Quantum Max Cut on a ring of 7 with second-neighbour bonds, with weights

On 7 qubits, hᵢⱼ = (1 − SWAPᵢⱼ)/2 projects on a singlet. Bound the top eigenvalue λ of Σ w hᵢⱼ over the 14 edges:
w = 3 on 2–3, 4–5
w = 2 on 1–2, 2–4, 3–5, 5–6
w = 1 on 1–3, 1–6, 1–7, 2–7, 3–4, 4–6, 5–7, 6–7

Bounds are rounded outwards (lower ones down, upper ones up). Percentages come from the printed bounds, and the share of λ that the matching achieves is rounded down.

Any state's score bounds λ from below. A maximum cut, {1,3,4,7} | {2,5,6}, misses 1–3, 1–7, 3–4, 5–6, and scores 17/2 as a product state. Singlets on the matching 1–6, 2–3, 4–5 leave 1/4 on the other edges, and score 7 + 15/4 = 10.75.

From above, a star of d edges has Σh ≤ (d+1)/2, so the positive parts of 2⟨h⟩ − 1 form a fractional matching. Its dual, yᵢ + yⱼ ≥ w with y = 5/2 on {5}, 3/2 on {2,3} and 1/2 on {1,4,6,7}, gives λ ≤ (22 + 7.5)/2 = 14.75.

Squares of Hermitian operators are nonnegative, and expand by h² = h and {hᵢⱼ, hᵢₖ} = (hᵢⱼ + hᵢₖ − hⱼₖ)/2. Images are under (1 6)(2 5)(3 4).
  (9 − 3h₁₂ − 6h₂₃ − 4h₂₄ − 2h₂₇)² = 81 − 27h₁₂ − 45h₂₃ − 34h₂₄ − 19h₂₇ − 9h₁₃ − 6(h₁₄ + h₃₇) − 3h₁₇ − 12h₃₄ − 4h₄₇, weight 3, 2 images
  (10 − 3h₁₂ − 6h₂₃ − 5h₂₄ − 2h₂₇)² = 100 − 31.5h₁₂ − 54h₂₃ − 47.5h₂₄ − 22h₂₇ − 9h₁₃ − 7.5h₁₄ − 3h₁₇ − 15h₃₄ − 6h₃₇ − 5h₄₇, weight 2, 2 images
  (3 − 2(h₁₂ + h₁₃ + h₂₃))² = 9 − 6(h₁₂ + h₁₃ + h₂₃), weight 9, 2 images
  (3 − 2(h₁₆ + h₁₇ + h₆₇))² = 9 − 6(h₁₆ + h₁₇ + h₆₇), weight 14
The weighted sum is ≥ 0, with constant 2×3×81 + 2×2×100 + 2×9×9 + 14×9 = 1174. Dropping non-edges, each coefficient of −h should reach 99w:
  1–2, 5–6: 3×27 + 2×31.5 + 9×6 = 198
  1–3, 4–6: 3×9 + 2×9 + 9×6 = 99
  1–6: 14×6 = 84, short by 15
  1–7, 6–7: 3×3 + 2×3 + 14×6 = 99
  2–3, 4–5: 3×45 + 2×54 + 9×6 = 297
  2–4, 3–5: 3×34 + 2×47.5 = 197, short by 1 each
  2–7, 5–7: 3×19 + 2×22 = 101
  3–4: 2×3×12 + 2×2×15 = 132
Since h ≤ 1, λ ≤ (1174 + 17)/99 < 12.0304.

Diagonalization certifies 11.53964 ≤ λ ≤ 11.53965. Measured from the lower end, the stars are 28% off and these squares 4.3%. At level k of a hierarchy, a semidefinite program finds the best sum of squares of degree-k polynomials in Paulis or swaps:
  Pauli level 1 (12 moments): λ ≤ 15.1164, 31% off
  swap level 1 (69 moments): λ ≤ 11.6045, 0.56% off
  Pauli level 2 (69 moments): λ ≤ 11.5648, 0.22% off
  swap level 2 (125 moments, 0.7 s): λ ≤ 11.53965, <0.001% off

Uncertified ⟨h⟩ at swap level 1 (in brackets, the top eigenstate), for one edge of each symmetry class: 0.35 (0.33) on 1–2, 0.27 (0.28) on 1–3, 0.93 (0.97) on 1–6, 0.28 (0.26) on 1–7, 0.82 (0.81) on 2–3, 0.57 (0.60) on 2–4, 0.47 (0.47) on 2–7, 0.03 (0.02) on 3–4. The relaxation puts 7.523 on the 21 pairs within {1…7}, where a total spin ≥ 1/2 allows (7 − 1)(7 + 3)/8 = 7.5. That constraint alone gives 11.5989, closing 9% of the gap.

Total spin 7/2 scores 0. For each lower total spin S, the top eigenvalue, and its bound from swap level 1 with ⟨hS²⟩ = S(S+1)⟨h⟩ imposed:
  S = 5/2, irrep [6,1], dimension 7 − 1 = 6: x/2 ≈ 6.158, where x² − 18x + 70 = 0; bound 6.159
  S = 3/2, irrep [5,2], dimension 21 − 7 = 14: 10.318; bound 10.362
  S = 1/2, irrep [4,3], dimension 35 − 21 = 14: 11.540; bound 11.597
Only S = 1/2 has a bound reaching λ.

By the printed squares alone, the matching achieves 10.75/12.0304 ≥ 89.3% of λ.